A sum of squares for an Anderson impurity model on a graph of six sites and eight bonds

The operator cᵢσ removes an electron of spin σ, with nᵢσ = c†ᵢσcᵢσ and nᵢ = nᵢ↑ + nᵢ↓. Summing over both spins, over all sites and over the bonds 1–2, 1–3, 1–4, 2–3, 2–4, 3–4, 4–5, 5–6, H = −Σ t(c†ᵢσcⱼσ + h.c.) + Σ U nᵢ↑nᵢ↓ + Σ ε nᵢ. There are N particles. Enclose the lowest eigenvalue E₀ for
  t = 1; U = 6 on site 4 and 0 elsewhere; ε = −1 on site 4 and 0 elsewhere; N = 6

Bounds are rounded outwards (lower ones down, upper ones up). Percentages come from the rounded numbers as printed.

The aim is to write the energy as a constant plus squares A†A, whose means cannot be negative. H is unchanged by complex conjugation, ↑ ↔ ↓ and the site permutations (1 2 3) and (1 2). Average the ground state over the group that these generate, and write ≃ between operators that then have equal means. Then H ≃ −2n₄↑ − 12c†₁↑c₂↑ − 12c†₁↑c₄↑ − 4c†₄↑c₅↑ − 4c†₅↑c₆↑ + 6n₄↑n₄↓. Take
  A₁ = c₁↑ − c₄↑ + c₅↑ − 2n₄↓c₄↑
    A₁†A₁ = n₁↑ + n₄↑ + n₅↑ + 8n₄↑n₄↓ − (c†₁↑c₄↑ − c†₁↑c₅↑ + c†₄↑c₅↑ + 2n₄↓c†₁↑c₄↑ + 2n₄↓c†₄↑c₅↑ + h.c.) ≃ n₁↑ + n₄↑ + n₅↑ − 2c†₁↑c₄↑ + 2c†₁↑c₅↑ − 2c†₄↑c₅↑ + 8n₄↑n₄↓ − 4n₄↑c†₁↓c₄↓ − 4n₄↑c†₄↓c₅↓
  A₂ = 12c†₁↑ + 12c†₂↑ + 12c†₃↑ + 11c†₄↑ + c†₅↑ − 2n₄↓c†₄↑
    A₂†A₂ = 554 − 144n₁↑ − 144n₂↑ − 144n₃↑ − 121n₄↑ − 40n₄↓ − n₅↑ + 40n₄↑n₄↓ − (144c†₁↑c₂↑ + 144c†₁↑c₃↑ + 132c†₁↑c₄↑ + 12c†₁↑c₅↑ + 144c†₂↑c₃↑ + 132c†₂↑c₄↑ + 12c†₂↑c₅↑ + 132c†₃↑c₄↑ + 12c†₃↑c₅↑ + 11c†₄↑c₅↑ − 24n₄↓c†₁↑c₄↑ − 24n₄↓c†₂↑c₄↑ − 24n₄↓c†₃↑c₄↑ − 2n₄↓c†₄↑c₅↑ + h.c.) ≃ 554 − 432n₁↑ − 161n₄↑ − n₅↑ − 864c†₁↑c₂↑ − 792c†₁↑c₄↑ − 72c†₁↑c₅↑ − 22c†₄↑c₅↑ + 40n₄↑n₄↓ + 144n₄↑c†₁↓c₄↓ + 4n₄↑c†₄↓c₅↓
  A₃ = 9c†₅↑ + 8c†₆↑
    A₃†A₃ = 145 − 81n₅↑ − 64n₆↑ − (72c†₅↑c₆↑ + h.c.) ≃ 145 − 81n₅↑ − 64n₆↑ − 144c†₅↑c₆↑
  A₄ = n₄↑ − 2n₅↓ + 2c†₅↓c₄↓ (a G condition, as squares of one-body operators are called)
    A₄†A₄ = n₄↑ + 4n₄↓ + 4n₅↓ − 4n₄↑n₅↓ − 4n₄↓n₅↓ − (4c†₄↓c₅↓ − 2n₄↑c†₄↓c₅↓ + h.c.) ≃ 5n₄↑ + 4n₅↑ − 8c†₄↑c₅↑ − 4n₄↑n₅↑ − 4n₄↑n₅↓ + 4n₄↑c†₄↓c₅↓
  A₅ = 3c†₄↑c†₄↓ + 2c†₄↑c†₅↓ (a Q condition, as squares of pairs c†c† are called)
    A₅†A₅ = 13 − 13n₄↑ − 9n₄↓ − 4n₅↓ + 9n₄↑n₄↓ + 4n₄↑n₅↓ − (6c†₄↓c₅↓ − 6n₄↑c†₄↓c₅↓ + h.c.) ≃ 13 − 22n₄↑ − 4n₅↑ − 12c†₄↑c₅↑ + 9n₄↑n₄↓ + 4n₄↑n₅↓ + 12n₄↑c†₄↓c₅↓
  (Σn − 6) ≃ −6 + 6n₁↑ + 2n₄↑ + 2n₅↑ + 2n₆↑, whose mean is 0
Let W = 36A₁†A₁ + A₂†A₂ + 2A₃†A₃ + 9A₄†A₄ + 9A₅†A₅ + 66(Σn − 6), and compare it with the energy term by term:
operator | coefficient in W | in 72H
c†₁↑c₂↑ | −864 | −864
c†₁↑c₄↑ | 36·(−2) − 792 = −864 | −864
c†₄↑c₅↑ | 36·(−2) − 22 + 9·(−8) + 9·(−12) = −274 | −288
c†₅↑c₆↑ | 2·(−144) = −288 | −288
n₄↑n₄↓ | 36·8 + 40 + 9·9 = 409 | 432
n₄↑ | 36 − 161 + 9·5 + 9·(−22) + 66·2 = −146 | −144
n₁↑ | 36 − 432 + 66·6 = 0 | 0
c†₁↑c₅↑ | 36·2 − 72 = 0 | 0
n₄↑c†₁↓c₄↓ | 36·(−4) + 144 = 0 | 0
n₅↑ | 36 − 1 + 2·(−81) + 9·4 + 9·(−4) + 66·2 = 5 | 0
n₄↑c†₄↓c₅↓ | 36·(−4) + 4 + 9·4 + 9·12 = 4 | 0
n₆↑ | 2·(−64) + 66·2 = 4 | 0
n₄↑n₅↓ | 9·(−4) + 9·4 = 0 | 0
n₄↑n₅↑ | 9·(−4) = −36 | 0
1 | 554 + 2·145 + 9·13 + 66·(−6) = 565 | 0
So 72H ≃ W − 565 + 2n₄↑ − 5n₅↑ − 4n₆↑ − 14c†₄↑c₅↑ + 23n₄↑n₄↓ + 36n₄↑n₅↑ − 4n₄↑c†₄↓c₅↓. As ⟨W⟩ ≥ 0 and products of n's have means in [0, 1] and the other terms in [−½, ½], E₀ ≥ (−565 − 5 − 4 − 7 − 2)/72 = −583/72 ≥ −8.0973.

For an upper bound, fill the orthogonal orbitals (1, 1, 1, 1, 1, 1), (0, 0, 0, −1, −1, 2) and (−1, −1, −1, 0, 2, 1) with both spins. Then γᵢⱼ = ⟨c†ᵢcⱼ⟩ for one spin is the sum of vᵢvⱼ/|v|² over the orbitals v, so γ₁₁ = γ₂₂ = γ₃₃ = γ₁₂ = γ₁₃ = γ₂₃ = 7/24, γ₄₄ = γ₄₅ = 1/3, γ₅₅ = 5/6, γ₆₆ = 23/24, γ₁₄ = γ₂₄ = γ₃₄ = 1/6, γ₅₆ = 1/12. By Wick's theorem, ⟨nᵢnⱼ⟩ = γᵢᵢγⱼⱼ − γᵢⱼ², without the last term for opposite spins, so ⟨n₄↑n₄↓⟩ = 1/9. This gives −12·(7/24) − 12·(1/6) − 4·(1/3) − 4·(1/12) = −43/6 from the hopping, 6·(1/9) = 2/3 from the interaction and −2·(1/3) = −2/3 from the site terms. So ⟨H⟩ = −43/6 ≤ −7.1666.

Hence −8.0973 ≤ E₀ ≤ −7.1666, a gap of 13% of the energy that the trial state gains by hopping (7.167). Numerically (uncertified) E₀ ≈ −7.4509, so the lower bound has 69% of the slack.